An electron in a layer with image forces and an electric field: Temple and Lehmann bounds

In effective atomic units, H = −½ d²/dz² + 0.25/z + 20z acts in the 1D continuum region 0 < z < 1, with ψ = 0 on both walls. The 1/z term is the repulsion from an image charge. The electric force is 20, towards the left wall. Enclose E, the lowest level.

Bounds, including intermediate ones, are rounded outwards (lower ones down, upper ones up). Gaps and percentages come from the printed numbers.

If E < ρ ≤ E₂, the second level, then (H − E)(H − ρ) ≥ 0. That gives Temple's E ≥ ⟨H⟩ − variance/(ρ − ⟨H⟩) whenever ⟨H⟩ < ρ. Since 0.25/z + 20z ≥ 4.46, and the second level without it is at least 19.73, E₂ ≥ 24.19. Rounding down, take ρ = 24.

Put z = x and write ψ = f(x). On 0 < x < 1,
  Hf = [−2x f″ + (1 + 80x²)f]/(4x).
The measure is dx, and f needs f(0) = 0 and f(1) = 0. The first three basis functions are
  f₁ = x − x²,  Hf₁ = 5/4 − (1/4)x + 20x² − 20x³
  f₂ = x² − x³,  Hf₂ = −1 + (13/4)x − (1/4)x² + 20x³ − 20x⁴
  f₃ = x³ − x⁴,  Hf₃ = −3x + (25/4)x² − (1/4)x³ + 20x⁴ − 20x⁵
i, j | ⟨fᵢ, fⱼ⟩ | ⟨fᵢ, Hfⱼ⟩ | ⟨Hfᵢ, Hfⱼ⟩
1, 1 | 1/30 | 25/48 | 2939/336
1, 2 | 1/60 | 79/280 | 7295/1344
2, 2 | 1/105 | 319/1680 | 47641/10080
1, 3 | 1/105 | 97/560 | 39031/10080
2, 3 | 1/168 | 83/630 | 77009/20160
3, 3 | 1/252 | 1007/10080 | 194147/55440

Alone, f₁ has ⟨H⟩ = 125/8 ≈ 15.625 and variance 18.27. Subtracting 18.27/8.375 ≈ 2.181 gives E ≥ 13.44.
The 2×2 secular equation 112ε² − 5320ε + 54449 = 0 has roots 14.924 and 32.577 (rounded up), so E ≤ 14.924. Lehmann's vector, which maximizes the Temple bound, is near
  f = 2f₁ − f₂ = 2x − 3x² + x³,
  Hf = 7/2 − (15/4)x + (161/4)x² − 60x³ + 20x⁴,
with ⟨H⟩ = 1923/128 ≈ 15.02 and variance 10.59. Subtracting 10.59/8.98 ≈ 1.18 gives E ≥ 13.84.
The 3×3 secular equation 192ε³ − 21048ε² + 656432ε − 5742239 = 0 has roots 14.895, 32.019 and 62.712 (rounded up), so E ≤ 14.895. Lehmann's vector is near
  f = 2f₁ + f₂ − 2f₃ = 2x − x² − 3x³ + 2x⁴,
  Hf = 3/2 + (35/4)x + (109/4)x² − (39/2)x³ − 60x⁴ + 40x⁵,
with ⟨H⟩ = 9519/632 ≈ 15.0617 and variance 5.821. Subtracting 5.821/8.938 ≈ 0.6513 gives E ≥ 14.410.

More polynomials close the gap, which is given relative to Δ = E₂ − E ≈ 15.9:
functions | Ritz upper | Temple with Ritz's vector | Lehmann lower | gap/Δ | seconds
1 | 15.7 | 13.4 | 13.4 | 0.14 | 0.002
2 | 15.0 | 13.4 | 13.8 | 0.075 | 0.002
3 | 14.90 | 13.84 | 14.45 | 0.028 | 0.005
4 | 14.838 | 14.791 | 14.816 | 0.0014 | 0.004
6 | 14.83624 | 14.83392 | 14.83525 | 6.2e-5 | 0.007
8 | 14.8362130 | 14.8362088 | 14.8362114 | 1.0e-7 | 0.01

The lower bound that each floor gives, with three functions (the last is min Hψ/ψ for a polynomial with one node):
floor | ρ | Lehmann
potential's minimum | 24.19 | 14.470
local energy | 30.7 | 14.821
At ρ = 24, raising the lower bound from 14.45 to 14.8362114 closes 86% of the 3-function gap.

The lowest level of H + gz is concave in g, with slope ⟨z⟩. Local-energy bounds put it above 14.878692 at g = 0.1, above 14.793696 at g = −0.1 and below 14.836213 at g = 0. The two chords give 0.42479 ≤ ⟨z⟩ ≤ 0.42517.